The best shape of cluster for the Hubbard model with exchange on the ladder with unequal legs at n = 1

Spin-½ electrons move on an infinite one-dimensional lattice with sites A and B in each cell. Each cell's bonds, with the far end's cell offset in brackets, are of three types:
  α (one leg): A–A(1), with t = 1, J = 1
  β (the other leg): B–B(1), with t = 0.7, J = 0.49
  γ (rungs): A–B, with t = 0.25, J = 0.06
Each site has three bonds.

  H = Σ_bonds [−t T_ij + J S_i·S_j] + Σ_sites (U/2) q_i²,

with T_ij = Σ_σ (c†_iσ c_jσ + h.c.), q_i = n_i − 1 and S_i the spin at i. Here U = 16. There is n = 1 electron per site, and e is the ground-state energy per site.

Which of these clusters of six sites gives the highest lower bound on e? Sites are named by position, so B1 is site B of cell 1.
  (a) A0 B0 B1 A2 B2 A3
  (b) A0 B0 A1 A2 B2 B3
  (c) A0 A1 A2 B2 B3 B4
  (d) A0 A1 A2 A3 B3 B4
  (e) A0 B0 A1 B1 B2 B3
  (f) A0 A1 B1 A2 B2 B3
  (g) A0 B0 A1 B1 A2 A3
  (h) A0 A1 B1 A2 B2 A3
  (i) A0 B0 A1 B1 A2 B2

Bounds are rounded outwards (lower ones down, upper ones up). Gaps come from the printed numbers.

Averaging a ground state over the lattice's symmetries keeps its energy and gives equivalent terms equal means. So if a cluster operator h has the same total coefficient, for each type of term, as one cell of H, then 2e = ⟨h⟩, which is at least the lowest level λ of h over all sectors of particle number and Sᶻ. Particle–hole symmetry makes a chemical potential unnecessary. A cluster's means refer to the lowest state of h, or to a mixture if there are several. A cell has one α bond, one β bond and one γ bond, so with the sites numbered as listed, equal weights are:
cluster | bonds | shape | weight of a bond (α, β, γ) | of a site (A, B)
(a) | α 46, β 23 35, γ 12 45 | path | 1, 1/2, 1/2 | 1/3, 1/3
(b) | α 13 34, β 56, γ 12 45 | path | 1/2, 1, 1/2 | 1/3, 1/3
(c) | α 12 23, β 45 56, γ 34 | path | 1/2, 1/2, 1 | 1/3, 1/3
(d) | α 12 23 34, β 56, γ 45 | path | 1/3, 1, 1 | 1/4, 1/2
(e) | α 13, β 24 45 56, γ 12 34 | 4-ring, two dangling sites | 1, 1/3, 1/2 | 1/2, 1/4
(f) | α 12 24, β 35 56, γ 23 45 | 4-ring, two dangling sites | 1/2, 1/2, 1/2 | 1/3, 1/3
(g) | α 13 35 56, β 24, γ 12 34 | 4-ring, two dangling sites | 1/3, 1, 1/2 | 1/4, 1/2
(h) | α 12 24 46, β 35, γ 23 45 | 4-ring, two dangling sites | 1/3, 1, 1/2 | 1/4, 1/2
(i) | α 13 35, β 24 46, γ 12 34 56 | two 4-rings | 1/2, 1/2, 1/3 | 1/3, 1/3

Upper bounds come from trial states. Uncorrelated sites, filled at random so as to minimize just the on-site terms, have energy 0. A Hartree–Fock state in a doubled cell (local spins up to 0.50, hardly any net spin) gives e ≤ −0.2888. Matrix-product states of bond dimension 16, 40 and 100 give e ≤ −0.4438, −0.4508 and −0.4533. A gap is the distance from a lower bound to −0.4533, relative to the energy 0.4533 gained over the uncorrelated sites.

N lists the particle numbers in one optimal mixture, with uncertified probabilities.
cluster | equal weights | optimized weights | gap | N | seconds
(a) | −0.8753 | −0.7674 | 69% | 5 (0.02), 6 (0.96), 7 (0.02) | 0.7
(b) | −0.7348 | −0.6464 | 43% | 5 (0.013), 6 (0.974), 7 (0.013) | 0.5
(c) | −0.5876 | −0.5482 | 21% | 6 | 0.4
(d) | −0.6912 | −0.6409 | 41% | 6 (0.997), others (0.003) | 0.4
(e) | −0.7882 | −0.7619 | 68% | 6 (0.999), others (0.001) | 0.5
(f) | −0.5677 | −0.5175 | 14% | 6 | 0.7
(g) | −0.6881 | −0.6376 | 41% | 6 (0.999), others (0.001) | 0.5
(h) | −0.6882 | −0.6372 | 41% | 6 | 0.2
(i) | −0.5735 | −0.5154 | 14% | 6 | 0.3

Cluster (i) is best after optimization, while with equal weights (f) is best. Reweighting helps (a) most, by 0.1079.

The weights of (a) round to
  h = −T_46 − 0.33 T_23 − 0.37 T_35 − 0.25 T_45 + S_4·S_6 + 0.25 S_2·S_3 + 0.24 S_3·S_5 + 0.06 S_4·S_5 + 7.21 q_4² + 0.79 q_6² − 0.08 q_2² + 7.49 q_3² + 0.59 q_5².
With 0, 1, 2, … electrons the lowest levels are about 16.00, 8.47, 1.10, −0.72, −1.538, −1.538, −1.538, −1.538, −1.538, −0.72, 1.10, 8.47, 16.00. The proved minimum gives e ≥ −1.5377/2 ≥ −0.7689. A separate certificate, not shown, has less rounded coefficients, and its own minimum over all particle numbers gives −0.7674.

The weights of (f) round to
  h = −0.48 T_12 − 0.52 T_24 − 0.36 T_35 − 0.34 T_56 − 0.12 T_23 − 0.13 T_45 + 0.5 S_1·S_2 + 0.5 S_2·S_4 + 0.25 S_3·S_5 + 0.24 S_5·S_6 + 0.05 S_2·S_3 + 0.01 S_4·S_5 − 0.15 q_1² + 7.68 q_2² + 0.47 q_4² + 0.45 q_3² + 7.63 q_5² − 0.08 q_6².
The levels are about 16.00, 8.25, 0.59, −0.36, −1.041, −1.040, −1.041, −1.040, −1.041, −0.36, 0.59, 8.25, 16.00. The proved minimum gives e ≥ −1.0412/2 = −0.5206. A separate certificate with less rounded coefficients gives −0.5175.

For (i), h is the sum over rows of the coefficient times the average of the operators.
operators | equal share | mean at equal shares (uncertified) | optimized coefficient, rounded
T_ij on γ bonds, total −0.25:
  T_12, T_56 | 2/3 | 0.07 | −0.02
  T_34 | 1/3 | 0.03 | −0.23
q_i² on A, total 8:
  q_1², q_5² | 2/3 | 0.02 | 0.32
  q_3² | 1/3 | 0.04 | 7.68
q_i² on B, total 8:
  q_2², q_6² | 2/3 | 0.01 | 0.37
  q_4² | 1/3 | 0.02 | 7.63
S_i·S_j on γ bonds, total 0.06:
  S_1·S_2, S_5·S_6 | 2/3 | −0.34 | −0.03
  S_3·S_4 | 1/3 | −0.09 | 0.09
The terms that leave no choice add −(T_13 + T_35)/2 − 0.7(T_24 + T_46)/2 + (S_1·S_3 + S_3·S_5)/2 + 0.49(S_2·S_4 + S_4·S_6)/2.
The levels are about 16.00, 8.06, 0.51, −0.12, −0.58, −0.82, −1.031, −0.82, −0.58, −0.12, 0.51, 8.06, 16.00. The proved minimum gives e ≥ −1.0314/2 = −0.5157. A separate certificate with less rounded coefficients gives −0.5154. Equal weights let ⟨S_3·S_4⟩ exceed ⟨S_1·S_2⟩ by 0.25, and the optimum brings both to about −0.03.

The gap 0.0621 of (i) splits among the terms of H by the difference of their uncertified means:
term | coefficient per site | mean in the bound | in the best trial state | part of the gap
T_ij on α bonds | −0.5 | 0.3831 | 0.3128 | 0.035
T_ij on β bonds | −0.35 | 0.2756 | 0.2292 | 0.016
T_ij on γ bonds | −0.125 | 0.0331 | 0.0370 | −0.0005
q_i² on A | 4 | 0.0227 | 0.0182 | −0.018
q_i² on B | 4 | 0.0121 | 0.0099 | −0.009
S_i·S_j on α bonds | 0.5 | −0.4824 | −0.4308 | 0.026
S_i·S_j on β bonds | 0.245 | −0.4901 | −0.4352 | 0.013
S_i·S_j on γ bonds | 0.03 | −0.0334 | −0.0774 | −0.001

Two shapes can share H, each adding its own λ. Pairing (i) with (h) gives −0.5100, with (g) −0.5105, with (d) −0.5112 and with (e) −0.5138, and pairing it with (a), (b), (c) or (f) gains nothing at this precision.

Result: −0.5100 ≤ e ≤ −0.4533, a gap of 13%. The lower bound comes from pairing (i) with (h), by a separate certificate that is not shown. The best mean-field energy found, −0.2888, is too high by 0.1645 to 0.2212.

With U and J set to zero, the optimized bounds become (a) −1.5207, (b) −1.4397, (c) −1.3336, (d) −1.4397, (e) −1.4983, (f) −1.2153, (g) −1.4107, (h) −1.4129 and (i) −1.2279, so now (f) is best.